H₆⁵⁺ as a ladder: a lower bound from the local energy, built term by term

An electron moves around these fixed nuclei, with positions (x, y, z) in bohr:
  1: charge 1 at (3.6, 1.8, 0)
  2: charge 1 at (3.6, −1.8, 0)
  3: charge 1 at (0, 1.8, 0)
  4: charge 1 at (0, −1.8, 0)
  5: charge 1 at (−3.6, 1.8, 0)
  6: charge 1 at (−3.6, −1.8, 0)
E is the ground-state energy. In atomic units, without the constant repulsion between the nuclei, H = −∇²/2 + V, where V is the sum over the nuclei of −(charge)/(distance from the nucleus). Write Δ for ∇².
A variational calculation with many Gaussians gives E ≈ −1.8207 (computed). The task is to prove a lower bound without a basis set.

Terms that are alike share a coefficient, and are written as sums:
  Σ is over all the nuclei
  Σ_A is over nuclei 1, 2, 5 and 6
  Σ_B is over nuclei 3 and 4
  Σ_K is over the pairs (1, 2) and (5, 6), 3.6 apart
  Σ_L is over the pairs (1, 3), (2, 4), (5, 3) and (6, 4), 3.6 apart
  Σ_M is over the pair (3, 4), 3.6 apart
  Σ_N is over the pairs (1, 4), (2, 3), (5, 4) and (6, 3), 5.1 apart
  Σ_T is over the triples (1, 2, 3), (2, 1, 4), (5, 6, 3) and (6, 5, 4)
  Σ_U is over the triples (1, 3, 4), (2, 4, 3), (5, 3, 4) and (6, 4, 3)
Inside a sum, a, b and d are the electron's distances from the first, second and third nucleus. So |∇a| = 1 and Δa = 2/a, and c = ∇a·∇b is the cosine of the angle between the directions to the two nuclei. Also r² = x² + y² + z².

The local energy of φ = exp(−S) is
  W = Hφ/φ = V + ΔS/2 − |∇S|²/2.
For any state ψ, integration by parts gives ⟨ψ|H − W|ψ⟩ = ∫|∇ψ − ψ∇φ/φ|²/2 ≥ 0, so E ≥ inf W (Barta's inequality). Here S must be finite inside the region. It may have cusps, but no kink across a surface, which would add a delta function to W. W is concave in the coefficients of S, so optimizing them is a convex problem with one constraint for each configuration, and only a few constraints are active. Adding a multiple of f to S changes W at the rate Δf/2 − ∇S·∇f. It can raise the best bound by at most its coefficient times the sum of these rates, weighted by the active constraints' Lagrange multipliers. Limits are for ε → 0⁺. Where W diverges, the constraint is that its leading coefficient is not negative, and the rates are those of that coefficient. The rates use the printed coefficients. Multipliers and optimized values are only computed. The multipliers add up to 1, apart from those where W diverges, and negligible ones are left out. “Proved” means that W ≥ the bound was verified for all configurations by interval arithmetic on boxes, with 1/r as a coordinate far away, and with each pole bounded through its coefficient. Proved bounds are rounded down, and the gaps and their percentages come from the bounds and E as printed.

Start with S = α Σ_A(a) + β Σ_B(a), a product of orbitals on all the nuclei. W's poles at the nuclei must not be negative, so α ≥ 1 and β ≥ 1. But far away all the ∇a are parallel, so |∇S|² tends to at least 36, and the best bound is only −18. S needs each cusp only near its own nucleus.

Each new term comes from a scan of simple ones, with additive constants sized from the variational calculation. Every candidate in turn is added, with all the coefficients roughly optimized, and one is picked by how close its bound comes to the computed E, with a penalty for a long formula. The other candidates shown are sampled afterwards, favouring those that gain, but leaving out any that beat it or nearly tie. Pairs of the candidates shown are tried too, though some may be skipped. A pair is kept only if it looks clearly better than those tried that include the term picked and have no tiny coefficient. The search also tries dropping a term that it added earlier. These tries are reported only when they are adopted.

Round 1. About 170 candidates are tried for a term γf, including these:
  f = z²/(2 + r²), Δf = 2/(2 + r²) − 14z²/(2 + r²)² + 8r²z²/(2 + r²)³.
  f = ln(Σ(exp(−0.8a))), for which, with m for the sum, ∇m = Σ((−0.8 exp(−0.8a))∇a), Δm = Σ((0.64 − 1.6/a) exp(−0.8a)) and Δf = Δm/m − |∇m|²/m².
  f = Σ_T(1/(a + b + d)).
  f = Σ_L(1/(a² + b²)), Δf = Σ_L(−12/(a² + b²)² + 8a²/(a² + b²)³ + 8b²/(a² + b²)³ + 16abc/(a² + b²)³).
With all the coefficients optimized again:
  f | best γ | bound
  z²/(2 + r²) | no gain (meaning under about 1% of what is left to gain)
  ln(Σ(exp(−0.8a))) | −1.4 | −1.90
  Σ_T(1/(a + b + d)) | −54 | −4.37
  Σ_L(1/(a² + b²)) | no gain
Keep ln(Σ(exp(−0.8a))), so that S = α Σ_A(a) + β Σ_B(a) + γ ln(Σ(exp(−0.8a))).
With γ = −1.43, β = 0.13 and α = −0.007, E ≥ −1.902 is proved, which leaves a gap of 0.081 to the computed E.
At the optimum, the active constraints are:
  (1) (1.1, 0, 0), 2.1 from nuclei 3 and 4: multiplier 0.59
  (2) (0, 2.54, 0), 0.74 from nucleus 3: multiplier 0.41
  (3) (3.6 + ε, 1.8, 0), on nucleus 1: εW → α − 0.705γ − 1 (to three digits), multiplier 0.053

Round 2. About 170 candidates are tried for a term δf, including these:
  f = Σ_M(ab/(5 + a + b)), Δf = Σ_M(2a/(b(5 + a + b)) + 2b/(a(5 + a + b)) + 2c/(5 + a + b) − 2a(2 + c)/(5 + a + b)² − 2b(2 + c)/(5 + a + b)² + 4ab(1 + c)/(5 + a + b)³).
  f = Σ_N(a/(a + b)), Δf = Σ_N(2/(a(a + b)) − 2(2 + c)/(a + b)² − 2a/(b(a + b)²) + 4a(1 + c)/(a + b)³).
  f = Σ_L(1/(a + b)), Δf = Σ_L(−2/(a(a + b)²) − 2/(b(a + b)²) + 4(1 + c)/(a + b)³).
  f = Σ_U(abd/(a + b + d)³).
  f = Σ_T(abd/(a + b + d)²).
  f = ln(2 Σ_A(exp(−a)) + Σ_B(exp(−a))).
  f = Σ_K((a − b)²/(a + b)²), Δf = Σ_K(4(a − b)/(a(a + b)²) − 4(a − b)/(b(a + b)²) + 4(1 − c)/(a + b)² − 4(a − b)²/(a(a + b)³) − 4(a − b)²/(b(a + b)³) + 12(1 + c)(a − b)²/(a + b)⁴).
With all the coefficients optimized again:
  f | rates at (1), (2), (3) | weighted sum | best δ | bound
  Σ_M(ab/(5 + a + b)) | 0.040, 0.011, 0 | 0.028 | 0.19 | −1.898
  Σ_N(a/(a + b)) | −0.031, 0.13, 0.20 | 0.046 | 0.50 | −1.884
  Σ_L(1/(a + b)) | −0.024, 0.086, −0.077 | 0.017 | 0.46 | −1.896
  Σ_U(abd/(a + b + d)³) | −0.023, −0.014, 0.028 | −0.018 | −1.1 | −1.885
  Σ_T(abd/(a + b + d)²) | 0.030, −0.16, 0.49 | −0.022 | −0.15 | −1.899
  ln(2 Σ_A(exp(−a)) + Σ_B(exp(−a))) | 0.10, 0.084, −0.96 | 0.043 | 0.97 | −1.873
  Σ_K((a − b)²/(a + b)²) | 0.041, −0.037, −1.1 | −0.049 | −0.070 | −1.899
Keep ln(2 Σ_A(exp(−a)) + Σ_B(exp(−a))), so that S = α Σ_A(a) + β Σ_B(a) + γ ln(Σ(exp(−0.8a))) + δ ln(2 Σ_A(exp(−a)) + Σ_B(exp(−a))).
With δ = 1, γ = −2.8, β = 0.04 and α = 0.024, E ≥ −1.874 is proved, which leaves a gap of 0.053.
At the optimum, the active constraints are:
  (1) (0, 1.79, 0.83), 0.83 from nucleus 3: multiplier 0.64
  (2) (1.8, 0.8, 0), 2.1 from nuclei 1 and 3: multiplier 0.26
  (3) (0, 2.4, 0), 0.60 from nucleus 3: multiplier 0.1

Round 3. About 160 candidates are tried for a term ηf, including these:
  f = Σ_L(ab/(a + b)), Δf = Σ_L(2a/(b(a + b)) + 2b/(a(a + b)) + 2c/(a + b) − 2a(2 + c)/(a + b)² − 2b(2 + c)/(a + b)² + 4ab(1 + c)/(a + b)³).
  f = Σ_K((a − b)⁴), Δf = Σ_K(8(a − b)³/a − 8(a − b)³/b + 24(1 − c)(a − b)²).
  f = ln(Σ(exp(−1.2a))), for which, with m for the sum, ∇m = Σ((−1.2 exp(−1.2a))∇a), Δm = Σ((1.44 − 2.4/a) exp(−1.2a)) and Δf = Δm/m − |∇m|²/m².
  f = Σ_K(ln(2 + (a − b)²)), Δf = Σ_K(4(a − b)/(a(2 + (a − b)²)) − 4(a − b)/(b(2 + (a − b)²)) + 4(1 − c)/(2 + (a − b)²) + 8(a − b)²(c − 1)/(2 + (a − b)²)²).
  f = Σ_N(ln(a² + b²)), Δf = Σ_N(12/(a² + b²) − 4a²/(a² + b²)² − 4b²/(a² + b²)² − 8abc/(a² + b²)²).
  f = Σ_N(a/(a + b)).
  f = ln(Σ(1/(3 + a)²)), for which, with m for the sum, ∇m = Σ((−2/(3 + a)³)∇a), Δm = Σ(6/(3 + a)⁴ − 4/(a(3 + a)³)) and Δf = Δm/m − |∇m|²/m².
With all the coefficients optimized again:
  f | rates at (1), (2), (3) | weighted sum | best η | bound
  Σ_L(ab/(a + b)) | −0.25, 0.22, −0.62 | −0.16 | −0.079 | −1.863
  Σ_K((a − b)⁴) | 10, 12, −24 | 7.1 | 0.00055 | −1.872
  ln(Σ(exp(−1.2a))) | −0.078, 0.16, −0.42 | −0.050 | −0.12 | −1.870
  Σ_K(ln(2 + (a − b)²)) | −0.25, 0.12, −1.2 | −0.25 | −0.018 | −1.870
  Σ_N(ln(a² + b²)) | −0.17, 0.70, −1.0 | −0.027 | −0.084 | −1.871
  Σ_N(a/(a + b)) | 0.020, 0.092, 0.045 | 0.041 | 0.50 | −1.854
  ln(Σ(1/(3 + a)²)) | 0.059, −0.032, 0.025 | 0.032 | 0.43 | −1.864
Keep Σ_N(a/(a + b)), so that S = α Σ_A(a) + β Σ_B(a) + γ ln(Σ(exp(−0.8a))) + δ ln(2 Σ_A(exp(−a)) + Σ_B(exp(−a))) + η Σ_N(a/(a + b)).
With η = 0.5, δ = 1, γ = −2.81, β = 0.19 and α = −0.041, E ≥ −1.855 is proved, which leaves a gap of 0.034.
At the optimum, the active constraints are:
  (1) (0, 1.5, 0.83), 0.88 from nucleus 3: multiplier 0.65
  (2) (1.8, 0.8, 0.7), 2.2 from nuclei 1 and 3: multiplier 0.23
  (3) (4.2, 2, 0), 0.63 from nucleus 1: multiplier 0.12
  (4) (ε, 1.8, 0), on nucleus 3: εW → β − 0.665γ − 0.861δ − 0.393η − 1 (to three digits), multiplier 0.024

Round 4. About 160 candidates are tried for a term ζf, including these:
  f = Σ_N(ab/(a + b)), Δf = Σ_N(2a/(b(a + b)) + 2b/(a(a + b)) + 2c/(a + b) − 2a(2 + c)/(a + b)² − 2b(2 + c)/(a + b)² + 4ab(1 + c)/(a + b)³).
  f = x²/(0.5 + r²)², Δf = 2/(0.5 + r²)² − 28x²/(0.5 + r²)³ + 24r²x²/(0.5 + r²)⁴.
  f = Σ_A(a²/(5 + a)), Δf = Σ_A(6/(5 + a) − 6a/(5 + a)² + 2a²/(5 + a)³).
  f = Σ_L((a − b)³), Δf = Σ_L(−6a²/b + 30a + 6b²/a − 30b − 12ac + 12bc).
  f = Σ_L(ab/(a + b)).
  f = Σ_A(√(5 + a²)), Δf = Σ_A(3/√(5 + a²) − a²/((5 + a²)√(5 + a²))).
The rates are left out, because not all their weighted sums are reliable.
With all the coefficients optimized again:
  f | best ζ | bound
  Σ_N(ab/(a + b)) | −0.029 | −1.8523
  x²/(0.5 + r²)² | 0.0071 | −1.8538
  Σ_A(a²/(5 + a)) | 0.13 | −1.8495
  Σ_L((a − b)³) | 0.00014 | −1.8532
  Σ_L(ab/(a + b)) | no gain
  Σ_A(√(5 + a²)) | 0.18 | −1.8487
Keep Σ_A(√(5 + a²)), so that S = α Σ_A(a) + β Σ_B(a) + γ ln(Σ(exp(−0.8a))) + δ ln(2 Σ_A(exp(−a)) + Σ_B(exp(−a))) + η Σ_N(a/(a + b)) + ζ Σ_A(√(5 + a²)).
With ζ = 0.2, η = 0.5, δ = 1.03, γ = −2.941, β = 0.128 and α = −0.183, E ≥ −1.85 is proved, which leaves a gap of 0.029.

So far, S = −0.183 Σ_A(a) + 0.128 Σ_B(a) − 2.941 ln(Σ(exp(−0.8a))) + 1.03 ln(2 Σ_A(exp(−a)) + Σ_B(exp(−a))) + 0.5 Σ_N(a/(a + b)) + 0.2 Σ_A(√(5 + a²))
gives E ≥ −1.85. The gap is 1.6% of the binding energy, −E.

The search went further. Those steps are left out, as each gained little or was not proved, but they did lead to a better bound. The best one proved is E ≥ −1.847, which leaves a gap of 0.026, and comes from
  S = −0.18 Σ_A(a) + 0.128 Σ_B(a) − 2.772 ln(Σ(exp(−0.8a))) + 0.9 ln(2 Σ_A(exp(−a)) + Σ_B(exp(−a))) + 0.5 Σ_N(a/(a + b)) + 0.2 Σ_A(√(5 + a²)) + 0.3x²y²/(5 + r²)².